A Delsarte–Yudin test of the cross-polytope in 16 dimensions as a ground state of exp(−4r²) on S¹⁵

N = 32 classical particles lie on the unit sphere in ℝ¹⁶, and r is the chord between two. The energy E sums exp(−4r²) over all 496 pairs, and E₀ is its minimum. The candidate is the vectors in ℝ¹⁶ with 1 entry ±1 and any others 0, normalized.

Bounds are rounded outwards (lower ones down, upper ones up).

A vector that shares j nonzero positions with a given one, i of them with the opposite sign, can be chosen in C(1, j) C(j, i) C(15, 1 − j) 2^(1 − j) ways, and the inner product is j − 2i.

With t = x·y = 1 − r²/2, a pair has f(t) = exp(8t − 8). The zonal polynomials of S¹⁵ are P₁ = t, P₂ = (16t² − 1)/15, P₃ = (6t³ − t)/5, P₄ = (120t⁴ − 36t² + 1)/85, … Decimals are calculated from unrounded values, and then rounded.
t | partners n | f | P₂ | P₃ | P₄
−1 | 1 | 1.125352×10⁻⁷ | 1 | −1 | 1
0 | 30 | 0.0003354626 | −1/15 | 0 | 1/85
So E/N = ½ Σ n f = 0.005032. The candidate's structure factors S_k = 1 + Σ n P_k are S₁ = 0, S₂ = 0, S₃ = 0, S₄ = 40/17, so it's a 3-design. Any configuration's S_k are sums of squares, and for h = Σ c_k P_k,
2E/N = 32c₀ − h(1) + Σ n (f − h) + Σ_(k≥1) c_k S_k.
A bound needs h ≤ f and c₁, c₂, … ≥ 0.

Equality needs h to touch f at each of the candidate's values of t, tangentially except at −1. That takes degree 2, which the design's strength covers. The divided differences of f at −1, 0, 0 are
order 0: 1.125352×10⁻⁷, 0.0003354626, 0.0003354626
order 1: 0.0003353501, 0.002683701
order 2: 0.002348351
Newton's products expand as
t + 1 = 1 + P₁
(t + 1)t = 1/16 + P₁ + (15/16) P₂
So h = 0.0004822346 + 0.002683701 P₁ + 0.002201579 P₂. The slack f − h = (t + 1)t² f⁽³⁾(ξ)/6 is nonnegative, like every derivative of f.

Hence E₀/N ≥ (32c₀ − h(1))/2 ≈ (32 × 0.0004822346 − 0.005367515)/2. Both slack sums vanish exactly on the candidate, so it is a ground state, and 0.00503199 ≤ E₀/N ≤ 0.00503200. Newton's products have no negative coefficient on P₁, P₂, …, so the proof works for every f with nonnegative derivatives: the candidate is universally optimal in Cohn and Kumar's sense.

Lower degrees give 0.0040 (degree 1, contacts at −0.032).